Certified correlations of the spin-(2, ½) XXZ chain with a field along z

Each cell n ∈ ℤ has spins aₙ and bₙ of lengths 2 and ½ (ħ = 1), and

H = Σₙ [aˣₙbˣₙ + aʸₙbʸₙ + bˣₙaˣₙ₊₁ + bʸₙaʸₙ₊₁ + 1.5 (aᶻₙbᶻₙ + bᶻₙaᶻₙ₊₁) − 0.5 (aᶻₙ + bᶻₙ)].

Bound the mean of O = (aᶻₙ)², averaged over n, in every ground state, and then other correlations.

Bounds are rounded outwards (lower ones down, upper ones up). Widths come from the printed bounds.

The spectrum of O runs from 0 to 4. A matrix-product state of bond dimension χ = 16 has energy at most U = −4.07608 per cell. A ground state of H is a trial state for H + tΣₙO, so if that operator's energy is at least L(t), then t⟨O⟩ ≥ L(t) − U.

For t = 0.25, that operator is the sum of the translates of

K = 0.9 (aˣ₁bˣ₁ + aʸ₁bʸ₁) + 0.1 (aˣ₂bˣ₂ + aʸ₂bʸ₂) + bˣ₁aˣ₂ + bʸ₁aʸ₂ + 1.6 aᶻ₁bᶻ₁ − 0.1 aᶻ₂bᶻ₂ + 1.5 bᶻ₁aᶻ₂ − 0.2 aᶻ₁ − 0.3 aᶻ₂ − 0.7 bᶻ₁ + 0.2 bᶻ₂ + 0.2 (aᶻ₁)² + 0.05 (aᶻ₂)².

The lowest sectors of K begin at −3.042 for total Sᶻ = 2, −3.1351 for 3 and −3.112 for 4. So ⟨O⟩ ≥ (−3.136 + 4.07608)/0.25 ≥ 3.760.

For t = −0.5, take

K = 0.6 (aˣ₁bˣ₁ + aʸ₁bʸ₁) + 0.4 (aˣ₂bˣ₂ + aʸ₂bʸ₂) + bˣ₁aˣ₂ + bʸ₁aʸ₂ + 1.6 aᶻ₁bᶻ₁ − 0.1 aᶻ₂bᶻ₂ + 1.5 bᶻ₁aᶻ₂ + 0.2 aᶻ₁ − 0.7 aᶻ₂ − 0.7 bᶻ₁ + 0.2 bᶻ₂ + 0.1 (aᶻ₁)² − 0.6 (aᶻ₂)².

The lowest sectors of K begin at −5.850 for total Sᶻ = 2, −6.019 for 3 and −5.965 for 4. So ⟨O⟩ ≤ (−6.019 + 4.07608)/(−0.5) ≤ 3.886.

Averaged over translations, any state's density matrix on the consecutive sites a₁, b₁, a₂, b₂, a₃, b₃ (written a₁…b₃) has equal marginals on its first and last four spins. Minimizing the energy over all such matrices, at round values of t picked with hindsight from the optimization below, gives:

t | L(t) | ⟨O⟩
−0.2 | −4.8480 | ≤ 3.860
−0.1 | −4.4617 | ≤ 3.857
−0.05 | −4.2690 | ≤ 3.859
0.05 | −3.8847 | ≥ 3.827
0.1 | −3.6931 | ≥ 3.829
0.2 | −3.3113 | ≥ 3.823

With t optimized for each side (in places only coarsely), and shown rounded, the interval closes as follows. Each row rests on separate certificates, which are not printed. Widths are fractions of the operator's spectral range.

best cluster tried of each length, by L(0) | L(0) | best t found (lower, upper) | ⟨O⟩ | width | time
a₁b₁a₂ | −4.123 | 0.355, −2.1 | 3.763 to 3.959 | 4.9% | 0.2 s
a₁…b₂ | −4.087 | 0.292, −0.41 | 3.765 to 3.884 | 3.0% | 0.3 s
a₁…a₃ | −4.07670 | 0.0848, −0.093 | 3.828 to 3.856 | 0.70% | 2 s
a₁…b₃ | −4.07661 | 0.080, −0.086 | 3.830 to 3.856 | 0.65% | 12 s

Without any U, a₁…b₃ allows 0 to 4; with U = −3.74999 (χ = 1), 2.922 to 4; with U = −4.07566 (χ = 2), 3.825 to 3.860.

The same method bounds other means. The last two columns, from the density matrix that gives L(0) and from the trial state, are uncertified.

operator | spectral range | proved on a₁…b₃ | width | at L(0) | trial state
aˣₙbˣₙ + aʸₙbʸₙ | 2.45 | −0.338 to −0.301 | 1.5% | −0.320 | −0.318
aᶻₙbᶻₙ | 2 | −0.905 to −0.886 | 0.95% | −0.896 | −0.896
aᶻₙ | 4 | 1.9421 to 1.9509 | 0.22% | 1.9466 | 1.9470
bᶻₙ | 1 | −0.4511 to −0.4419 | 0.92% | −0.4466 | −0.4470
(aᶻₙ)² | 4 | 3.830 to 3.856 | 0.65% | 3.843 | 3.844
aᶻₙaᶻₙ₊₁ | 8 | 3.771 to 3.806 | 0.44% | 3.789 | 3.790
aˣₙaˣₙ₊₁ + aʸₙaʸₙ₊₁ | 9.38 | 0.106 to 0.137 | 0.33% | 0.121 | 0.112
bᶻₙbᶻₙ₊₁ | 0.5 | 0.1968 to 0.2045 | 1.5% | 0.2008 | 0.2010
bˣₙbˣₙ₊₁ + bʸₙbʸₙ₊₁ | 1 | 0.0239 to 0.0307 | 0.68% | 0.0272 | 0.0252